Two-sided bounds for a Dirac particle in an algebraic well

In the continuum in three dimensions (ħ = c = 1, unit mass), the radial Dirac equations are G′ + κG/r = (1 + E − V)F and F′ − κF/r = (1 − E + V)G, with V = −0.5/(1 + 0.01r²)². Bound the lowest level above −1 for κ = −3 (3d5/2), κ = 2 (3d3/2) and κ = −4 (4f7/2). Errors are relative to the binding energy 1 − E.

Bounds are rounded outwards (lower ones down, upper ones up). Errors come from the printed numbers.

Eliminating F shows that Q = ∫[(G′ + κG/r)²/(1 + E − V) + (1 − E + V)G²] dr vanishes on an eigenfunction. Its denominator is positive for E > −1, as V ≤ 0. Completing the square with any guess y(r) for −F/G gives Q ≥ ∫(1 + y²)(L − E)G² dr, where L = V + (1 − y² + y′ − 2κy/r)/(1 + y²). So E ≥ inf L. Since Q falls as E rises, any G with Q < 0 at a trial energy under 1 puts a level below it (Talman's minimax). Averages are taken in G². From a simple start, and with coefficients from convex optimization, each step adds the term that does best and can be rounded and proved in interval arithmetic, with near ties going to the shorter formula. A few of the others, picked by rank, are compared with it, using unrounded and uncertified optima. The tables give L at a few radii, the lower bound's error, and the time to round and prove it. Errors are measured from the middle of a validated node count's interval.

Take κ = −3 (3d5/2).
1. With y = 0.26, L = V + (0.9324 + 1.56/r)/1.0676 ≥ 0.844, tightest at r ≈ 5.4.
2. Adding r/(100 + r²) removes 79% of the error. That gain would be 87% as large with r e^(−0.1r) and 15% with r/(5 + r). The constant drops out. With y = 5.7r/(100 + r²), y′ + 6y/r = 28.5(140 + r²)/(100 + r²)² and L ≥ 0.8657, tightest at r ≈ 5.9.
3. Adding r/(400 + r²) removes 95% of the error. That gain would be 93% as large with r/√(100 + r²) and 1.1% with r e^(−r). With y = 3.66r/(100 + r²) + 6.8125r/(400 + r²), y′ + 6y/r = 18.3(140 + r²)/(100 + r²)² + 34.0625(560 + r²)/(400 + r²)² and L ≥ 0.87107, tightest at r ≈ 5.5 and 12.
4. Adding r/√(25 + r²) removes 81% of the error. That gain would be 93% as large with r/(25 + r²) and under 1% with a constant. With y = 4r/(100 + r²) + 6.85r/(400 + r²) − 0.02042r/√(25 + r²), y′ + 6y/r = 20(140 + r²)/(100 + r²)² + 34.25(560 + r²)/(400 + r²)² − 0.02042(175 + 6r²)/(25 + r²)^(3/2) and L ≥ 0.871282, tightest at r ≈ 0, 5.3 and 9.8.
A node count gives 0.8713303 < E < 0.8713304.
step | L(3) | L(4.3) | L(6.1) | L(8.4) | L(10) | error | time
1 | 0.940 | 0.857 | 0.847 | 0.875 | 0.894 | 21% | 20 ms
2 | 0.8800 | 0.8703 | 0.8658 | 0.8732 | 0.8829 | 4.4% | 60 ms
3 | 0.87244 | 0.87134 | 0.87113 | 0.87139 | 0.87126 | 0.20% | 0.2 s
4 | 0.871434 | 0.871321 | 0.871297 | 0.871323 | 0.871288 | 0.038% | 0.2 s
G = r³ e^(−0.53r) has ⟨V⟩ ≈ −0.256971 and ⟨0.53²/(1.8751 − V)⟩ ≈ 0.132023, whose sum is below −0.1249, so E ≤ 0.8751 (2.9%). G = r³ e^(−0.765√(r² + 36)) has ⟨V⟩ ≈ −0.26670190 and ⟨(0.765r/√(36 + r²))²/(1.871365 − V)⟩ ≈ 0.13806625, whose sum is below −0.128635, so E ≤ 0.871365 (0.027%). The Schrödinger equation gives about 0.87813, rest mass included, which these bounds exclude even without the node count.

Take κ = 2 (3d3/2).
1. With y = −2.13/r + 0.22, y′ − 4y/r = 10.65/r² − 0.88/r and L ≥ 0.837, tightest at r ≈ 5.3.
2. Adding r e^(−0.5r) removes 89% of the error. That gain would be 99.9% as large with r/√(25 + r²). With y = −1.9/r + 0.274 − 0.28r e^(−0.5r), y′ − 4y/r = 9.5/r² − 1.096/r + 0.14(6 + r)e^(−0.5r) and L ≥ 0.8602, tightest at r ≈ 4.0, 6.7 and ∞.
3. Adding r e^(−0.05r) removes 66% of the error. That gain would be 96% as large with r/(400 + r²). With y = −2.116/r + 0.22 − 0.17r e^(−0.5r) + 0.01246r e^(−0.05r), y′ − 4y/r = 10.58/r² − 0.88/r + 0.085(6 + r)e^(−0.5r) − 0.000623(60 + r)e^(−0.05r) and L ≥ 0.86216, tightest at r ≈ 3.8 and 6.6.
A node count gives 0.8631590 < E < 0.8631591.
step | L(2) | L(4) | L(5.8) | L(8.1) | L(10) | error | time
1 | 1.001 | 0.856 | 0.839 | 0.868 | 0.893 | 19% | 60 ms
2 | 0.9219 | 0.8602 | 0.8606 | 0.8616 | 0.8670 | 2.2% | 0.1 s
3 | 0.8832 | 0.86220 | 0.86229 | 0.86288 | 0.86505 | 0.73% | 0.3 s
G = r³ e^(−0.54r) has ⟨V⟩ ≈ −0.261651 and ⟨(5/r − 0.54)²/(1.8672 − V)⟩ ≈ 0.128828, whose sum is below −0.1328, so E ≤ 0.8672 (3.0%). G = r³ e^(−0.783√(r² + 36)) has ⟨V⟩ ≈ −0.27082400 and ⟨(5/r − 0.783r/√(36 + r²))²/(1.863192 − V)⟩ ≈ 0.13401518, whose sum is below −0.136808, so E ≤ 0.863192 (0.024%).

Take κ = −4 (4f7/2).
1. With y = 0.21, L = V + (0.9559 + 1.68/r)/1.0441 ≥ 0.9129, tightest at r ≈ 5.7 and ∞.
2. Adding r/(100 + r²) removes 85% of the error. That gain would be 96% as large with r e^(−0.1r). The constant drops out. With y = 5.3r/(100 + r²), y′ + 8y/r = 5.3(900 + 7r²)/(100 + r²)² and L ≥ 0.9373, tightest at r ≈ 7.3.
3. Adding r/(400 + r²) removes 95% of the error. That gain would be 94% as large with r/√(100 + r²). With y = 3.94r/(100 + r²) + 4.2r/(400 + r²), y′ + 8y/r = 3.94(900 + 7r²)/(100 + r²)² + 4.2(3600 + 7r²)/(400 + r²)² and L ≥ 0.94146, tightest at r ≈ 6.6.
A node count gives 0.9416771 < E < 0.9416772.
step | L(4) | L(5.7) | L(7.9) | L(11) | L(20) | error | time
1 | 0.9462 | 0.9130 | 0.9296 | 0.9594 | 0.9760 | 49% | 20 ms
2 | 0.9495 | 0.9399 | 0.9377 | 0.9447 | 0.9690 | 7.5% | 50 ms
3 | 0.94293 | 0.94158 | 0.94156 | 0.94160 | 0.94482 | 0.37% | 0.1 s
G = r⁴ e^(−0.54r) has ⟨V⟩ ≈ −0.193861 and ⟨0.54²/(1.9429 − V)⟩ ≈ 0.136700, whose sum is below −0.0571, so E ≤ 0.9429 (2.1%). G = r^5.04 e^(−0.683r) has ⟨V⟩ ≈ −0.19764256 and ⟨(1.04/r − 0.683)²/(1.941745 − V)⟩ ≈ 0.13938715, whose sum is below −0.058255, so E ≤ 0.941745 (0.12%).

Without the node counts, the best bounds above put E(2) − E(−3) between −0.0093 and −0.0080, which fixes the sign of this spin–orbit splitting, and E(−4) − E(2) between 0.0782 and 0.0796.